Testing a local energy checked on a grid for a Coulomb potential with a 1/r⁶ core in three dimensions

(a) A particle in three dimensions has H = −∇² + V with V = 1/r⁶ − 12/r (ħ²/2m = 1). E₀ is its lowest energy with angular momentum ℓ = 1. Writing ψ = rYf(r), with Y a spherical harmonic, makes f a radial function in 5 dimensions, with ∇²f = f″ + 4f′/r and weight r⁴. Let C be the least value of Hξ/ξ at r = 1, 2 and 3, where ξ > 0 stands for f and has −ξ′/ξ = 7/3 − 5/(3r²). Prove or refute the claim E₀ ≥ C.
(b) As in (a), with V = 1/r⁶ − 20/r and −ξ′/ξ = 3 − 2/r².
(c) As in (a), with V = 1/r⁶ − 36/r and −ξ′/ξ = 5 − 5/r².

Bounds are rounded outwards (lower ones down, upper ones up), and in the proof C is rounded towards E₀. Gaps and percentages come from the rounded numbers as printed.

(a) The local energy is 1/r⁶ − 12/r + (28/(3r) − 10/(3r³)) − (49/9 − 70/(9r²) + 25/(9r⁴)) = −49/9 − 8/(3r) + 70/(9r²) − 10/(3r³) − 25/(9r⁴) + 1/r⁶, with the values
  r = 1: −49/9 − 8/3 + 70/9 − 10/3 − 25/9 + 1 = −49/9
  r = 2: −49/9 − 4/3 + 35/18 − 5/12 − 25/144 + 1/64 = −3115/576
  r = 3: −49/9 − 8/9 + 70/81 − 10/81 − 25/729 + 1/729 = −1367/243
so C = −1367/243 < −5.625. But at r = 3/4 it is −49/9 − 32/9 + 1120/81 − 640/81 − 6400/729 + 4096/729 = −505/81, which is lower, so Barta's inequality with ξ does not give C.

For real W(r), integrating ‖f′ + Wf‖² by parts gives H = A†A + U, with A = d/dr + W and U = V + div W − W², where div W = W′ + 4W/r (it is enough to treat f that vanish near r = 0). As A†A ≥ 0, E₀ ≥ inf U, and a number lies under U if the difference can be written with no negative term. With W = b + a/r², U = −b² + (4b − 12)/r − 2ab/r² + 2a/r³ − a²/r⁴ + 1/r⁶, and inf U is largest near a = −1.34 and b = 2.25. For W = 9/4 − 5/(4r²),
  div W = 9/r − 5/(2r³) and W² = 81/16 − 45/(8r²) + 25/(16r⁴)
  U = −81/16 − 3/r + 45/(8r²) − 5/(2r³) − 25/(16r⁴) + 1/r⁶
  r⁶(U + 89/16) = r⁶/2 − 3r⁵ + 45r⁴/8 − 5r³/2 − 25r²/16 + 1 = (r − 1)²[(r − 12/5)²(r²/2 + 2r/5 + 25/192) + 167r²/4800 + 71r/1000] + (1/16)(r − 2)² ≥ 0
so E₀ ≥ −89/16 > −5.563. That exceeds C, so the claim is true here.

Upper bound. The mean energy of any trial state is at least E₀. Take f = φ = r⁴ e^(−4r), so that f′/φ = 4/r − 4. Averaging over the normalized φ², ⟨rⁿ⁺¹⟩/⟨rⁿ⟩ = (n + 13)/8, so ⟨1/r⁶⟩ = 4096/10395, ⟨1/r²⟩ = 16/33 and ⟨1/r⟩ = 2/3. Then
  kinetic = ⟨16 − 32/r + 16/r²⟩ = 16 − 64/3 + 256/33 = 80/33
  potential = ⟨−12/r + 1/r⁶⟩ = −8 + 4096/10395 = −79064/10395
and E₀ ≤ 80/33 − 79064/10395 < −5.181.

So −5.563 ≤ E₀ ≤ −5.181, a gap of 7.2% of the binding energy. Numerically (uncertified) E₀ ≈ −5.3260. On the same scale the lower bound misses it by 4.4%, and the upper by 2.7%. C ≈ −5.6255 lies below the numerical E₀ by 5.6% of that scale.

(b) The local energy is 1/r⁶ − 20/r + (12/r − 4/r³) − (9 − 12/r² + 4/r⁴) = −9 − 8/r + 12/r² − 4/r³ − 4/r⁴ + 1/r⁶, with the values
  r = 1: −9 − 8 + 12 − 4 − 4 + 1 = −12
  r = 2: −9 − 4 + 3 − 1/2 − 1/4 + 1/64 = −687/64
  r = 3: −9 − 8/3 + 4/3 − 4/27 − 4/81 + 1/729 = −7676/729
so C = −12. But at r = 2/3 it is −9 − 12 + 27 − 27/2 − 81/4 + 729/64 = −1047/64, which is lower, so Barta's inequality with ξ does not give C.

With W = k + b/r + a/r³, U = −k² + (−2bk + 4k − 20)/r + (3b − b²)/r² − 2ak/r³ + (a − 2ab)/r⁴ + (1 − a²)/r⁶, and inf U is largest near a = −0.877, b = −1.11 and k = 3.41. For W = 17/5 − 11/(10r) − 7/(8r³),
  div W = 68/(5r) − 33/(10r²) − 7/(8r⁴) and W² = 289/25 − 187/(25r) + 121/(100r²) − 119/(20r³) + 77/(40r⁴) + 49/(64r⁶)
  U = −289/25 + 27/(25r) − 451/(100r²) + 119/(20r³) − 14/(5r⁴) + 15/(64r⁶)
  r⁶(U + 7267/625) = 42r⁶/625 + 27r⁵/25 − 451r⁴/100 + 119r³/20 − 14r²/5 + 15/64 = (r − 5/4)²[r(r − 2/3)²(42r/625 + 836/625) + (156/625)(r − 3/4)² + 112r/5625 + 6/625] + 9r⁴/1000 ≥ 0
so E₀ ≥ −7267/625 > −11.628. That exceeds C, so the claim is true here.

Upper bound. Take f = φ = r⁵ e^(−6r), so that f′/φ = 5/r − 6. Averaging over the normalized φ², ⟨rⁿ⁺¹⟩/⟨rⁿ⟩ = (n + 15)/12, so ⟨1/r⁶⟩ = 6912/5005, ⟨1/r²⟩ = 72/91 and ⟨1/r⟩ = 6/7. Then
  kinetic = ⟨36 − 60/r + 25/r²⟩ = 36 − 360/7 + 1800/91 = 396/91
  potential = ⟨−20/r + 1/r⁶⟩ = −120/7 + 6912/5005 = −78888/5005
and E₀ ≤ 396/91 − 78888/5005 = −57108/5005 < −11.410.

So −11.628 ≤ E₀ ≤ −11.410, a gap of 2.3% of the height above the bottom of the well (9.61). Numerically (uncertified) E₀ ≈ −11.5899. On the same scale the lower bound misses it by 0.40%, and the upper by 1.9%. C = −12 lies below the numerical E₀ by 4.3% of that scale.

(c) The local energy is 1/r⁶ − 36/r + (20/r − 10/r³) − (25 − 50/r² + 25/r⁴) = −25 − 16/r + 50/r² − 10/r³ − 25/r⁴ + 1/r⁶, with the values
  r = 1: −25 − 16 + 50 − 10 − 25 + 1 = −25
  r = 2: −25 − 8 + 25/2 − 5/4 − 25/16 + 1/64 = −1491/64
  r = 3: −25 − 16/3 + 50/9 − 10/27 − 25/81 + 1/729 = −18557/729
so C = −18557/729 > −25.46. But at r = 1/2 it is −25 − 32 + 200 − 80 − 400 + 64 = −273, which is lower, so Barta's inequality with ξ does not give C.

Take f = φ = r⁵ e^(−7r), so that f′/φ = 5/r − 7. Averaging over the normalized φ², ⟨rⁿ⁺¹⟩/⟨rⁿ⟩ = (n + 15)/14, so ⟨1/r⁶⟩ = 67228/19305, ⟨1/r²⟩ = 14/13 and ⟨1/r⟩ = 1. Then
  kinetic = ⟨49 − 70/r + 25/r²⟩ = 49 − 70 + 350/13 = 77/13
  potential = ⟨−36/r + 1/r⁶⟩ = −36 + 67228/19305 = −627752/19305
and E₀ ≤ 77/13 − 627752/19305 < −26.59. That is less than C, so the claim is false.

A valid lower bound. With W = b + a/r², U = −b² + (4b − 36)/r − 2ab/r² + 2a/r³ − a²/r⁴ + 1/r⁶, and inf U is largest near a = −2.08 and b = 4.86. For W = 29/6 − 2/r²,
  div W = 58/(3r) − 4/r³ and W² = 841/36 − 58/(3r²) + 4/r⁴
  U = −841/36 − 50/(3r) + 58/(3r²) − 4/r³ − 4/r⁴ + 1/r⁶
  r⁶(U + 223/8) = 325r⁶/72 − 50r⁵/3 + 58r⁴/3 − 4r³ − 4r² + 1 = (r − 4/5)²[(r − 4/3)²(325r²/72 + 70r/27 + 2/9) + 196r/1215 + 351356/374625] + (2304/4625)(r − 391/720)² ≥ 0
so E₀ ≥ −223/8 > −27.88.

So −27.88 ≤ E₀ ≤ −26.59, a gap of 8.2% of the height above the bottom of the well (15.8). Numerically (uncertified) E₀ ≈ −27.122. On the same scale the lower bound misses it by 4.8%, and the upper by 3.4%. C ≈ −25.455 lies above the numerical E₀ by 11% of that scale.